Onsager's lower bound for Tm¹⁴⁺

The thulium ion Tm¹⁴⁺ has 55 electrons and a fixed nucleus, with H = Σᵢ(−½∇ᵢ² − 69/rᵢ) + W (continuum, nonrelativistic, atomic units), where W sums 1/rᵢⱼ over 1485 pairs. Bound its lowest energy E by replacing W with a one-electron potential.

Bounds are rounded outwards (lower ones down, upper ones up). Gaps and percentages come from the printed numbers.

The Hartree–Fock determinant [Kr] 4d¹⁰ 4f⁹ ⁶H° gives E ≤ −12877. Its repulsion, 4299, is a spherical Hartree energy of 4559 less X = 260 for exchange and self-interaction. Dropping W leaves hydrogenic shells with 2, 8, 18 and 27 electrons, so E ≥ −69²(2/2 + 8/8 + 18/18 + 27/32) ≥ −18301.

Smear each electron into a unit cloud ∝ exp(−|x − xᵢ|²/s²). By Newton's theorem two clouds repel by at most 1/rᵢⱼ, and the 55 clouds minus any screening charge σ have positive Coulomb energy, a square that we drop. If σ is a sum of Gaussians with charges q and radii a,

W ≥ Σᵢu(rᵢ) − D,  u(r) = Σq erf(r/√(a² + s²))/r − 1/(√(2π)s),  D = ΣΣqq′/√(π(a² + a′²)).

The electrons are now independent, so E is at least the sum of the 55 lowest levels of −½∇² − 69/r + u, less D. One Gaussian, with q = 45.2, a = 0.21 and s = 0.062, makes u = 45.2 erf(r/√0.047944)/r − 1/(0.062√(2π)) and D = 45.2²/(0.21√(2π)) ≤ 3881.22. Sturm counts bound the levels from below, per electron: 1s² −2155.02, 2s² −382.01, 2p⁶ −378.35, 3s² −94.30, 3p⁶ −88.97, 3d¹⁰ −76.96, 4s² −39.83, 4p⁶ −37.34, 4d¹⁰ −32.24, 4f⁹ −24.82, so E ≥ −9685.66 − 3881.22 ≥ −13567.

Mean radii run from 0.022 to 0.59, so let each electron take, at each r, the allowed s that makes u largest. Each row refits the parameters (the first four rows start from the later ones), and its gap is measured from −12877.

Gaussians in σ | total charge | allowed widths | E ≥ | gap | gap/X | seconds
1 | 45.2 | 0.062 | −13567 | 690 | 2.65 | 0.5
4 | 54.39 | 0.052 | −13354 | 477 | 1.83 | 0.6
4 | 54.5 | 0.032, 0.1 | −13202 | 325 | 1.25 | 0.9
4 | 55.01 | 0.025, 0.058, 0.14 | −13161 | 284 | 1.09 | 0.7
1 | 43.8 | all | −13429 | 552 | 2.12 | 0.4
2 | 52.7 | all | −13154 | 277 | 1.07 | 0.4
3 | 54.5 | all | −13128 | 251 | 0.965 | 1
4 | 54.8 | all | −13125 | 248 | 0.954 | 2

Of the first row's gap, more Gaussians alone remove 31%, free widths alone 20%, and both 64%.

With the single width 0.052, (q, a) = (0.69, 0.053), (6.3, 0.071), (17.2, 0.16), (30.2, 0.48) gives D ≤ 4205.16 and, per electron, the lower bounds 1s² −2114.33, 2s² −361.29, 2p⁶ −352.77, 3s² −93.01, 3p⁶ −87.03, 3d¹⁰ −73.48, 4s² −31.85, 4p⁶ −29.26, 4d¹⁰ −24.07, 5s² −17.86, 4f⁷ −17.39, so E ≥ −9148.27 − 4205.16 ≥ −13354.

The last row's (q, a) = (1.7, 0.021), (5.9, 0.062), (16.6, 0.16), (30.6, 0.47) gives D ≤ 4483.97 (the unrounded sum of self-energies near 54.9, 224, 687, 795 and cross terms near 173, 197, 125, 644, 430, 1154). At a few radii, with one term for each Gaussian and the smeared electron's self-energy last, adding the terms as rounded:

r | best s | u(r) | screened charge 69 − ru
0.01 | 0.015 | 71 + 104 + 116 + 73 − 27 = 337 | 65.6
0.02 | 0.017 | 60 + 100 + 116 + 73 − 23 = 326 | 62.5
0.05 | 0.026 | 32.8 + 83.4 + 112.0 + 73.1 − 15.3 = 286.0 | 54.7
0.1 | 0.040 | 17.0 + 55.7 + 101.1 + 72.1 − 10.0 = 235.9 | 45.4
0.2 | 0.068 | 8.5 + 29.4 + 74.4 + 68.6 − 5.9 = 175.0 | 34.0
0.5 | 0.15 | 3.40 + 11.80 + 33.16 + 51.91 − 2.66 = 97.61 | 20.2
1 | 0.35 | 1.70 + 5.90 + 16.60 + 30.12 − 1.14 = 53.18 | 15.8

Its lowest levels, beside those of the bare nucleus:

subshell | electrons | −69²/2n² | level ≥ | running sum
1s | 2 | −2381 | −2057.85 | −4115.70
2s | 2 | −595 | −346.15 | −4808.00
2p | 6 | −595 | −332.66 | −6803.96
3s | 2 | −265 | −87.44 | −6978.84
3p | 6 | −265 | −81.02 | −7464.96
3d | 10 | −265 | −68.66 | −8151.56
4s | 2 | −149 | −26.29 | −8204.14
4p | 6 | −149 | −23.60 | −8345.74
4d | 10 | −149 | −18.62 | −8531.94
4f | 9 | −149 | −12.12 | −8641.02

So E ≥ −8641.02 − 4483.97 ≥ −13125, and the gap of 248 is 1.9% of the upper bound's size and 5.8% of the repulsion. Deleting each Gaussian in turn, without refitting, costs 57, 301, 960 and 912.

Evaluating each step in the determinant splits the gap (uncertified):

source | first row | last row
smearing | 287 | 108
square: clouds about their spherical mean | 189 | 136
square: that mean minus σ | 179 | 1
the rest: orbital relaxation, mesh and rounding | 35 | 3

The hole energy, u minus the potential of σ, stands in for exchange. Per electron:

orbital | ⟨r⟩ | s there | exchange | hole energy | ratio
1s | 0.022 | 0.017 | −24.1 | −36.7 | 1.5
2s | 0.093 | 0.038 | −9.79 | −17.1 | 1.7
2p | 0.079 | 0.034 | −9.71 | −18.9 | 1.9
3s | 0.24 | 0.079 | −4.79 | −8.72 | 1.8
3p | 0.23 | 0.076 | −4.65 | −9.15 | 2.0
3d | 0.20 | 0.068 | −4.47 | −9.63 | 2.2
4s | 0.53 | 0.16 | −2.39 | −4.38 | 1.8
4p | 0.54 | 0.16 | −2.24 | −4.36 | 1.9
4d | 0.56 | 0.17 | −1.94 | −4.19 | 2.2
4f | 0.59 | 0.18 | −1.62 | −3.74 | 2.3

Summed over the determinant's electrons, hole energies overshoot exchange by 25, 70, 86 and 58 in shells n = 1, 2, 3 and 4. The gap is 22 times the 4f orbital's binding energy, 11.2, far too coarse for ionization energies.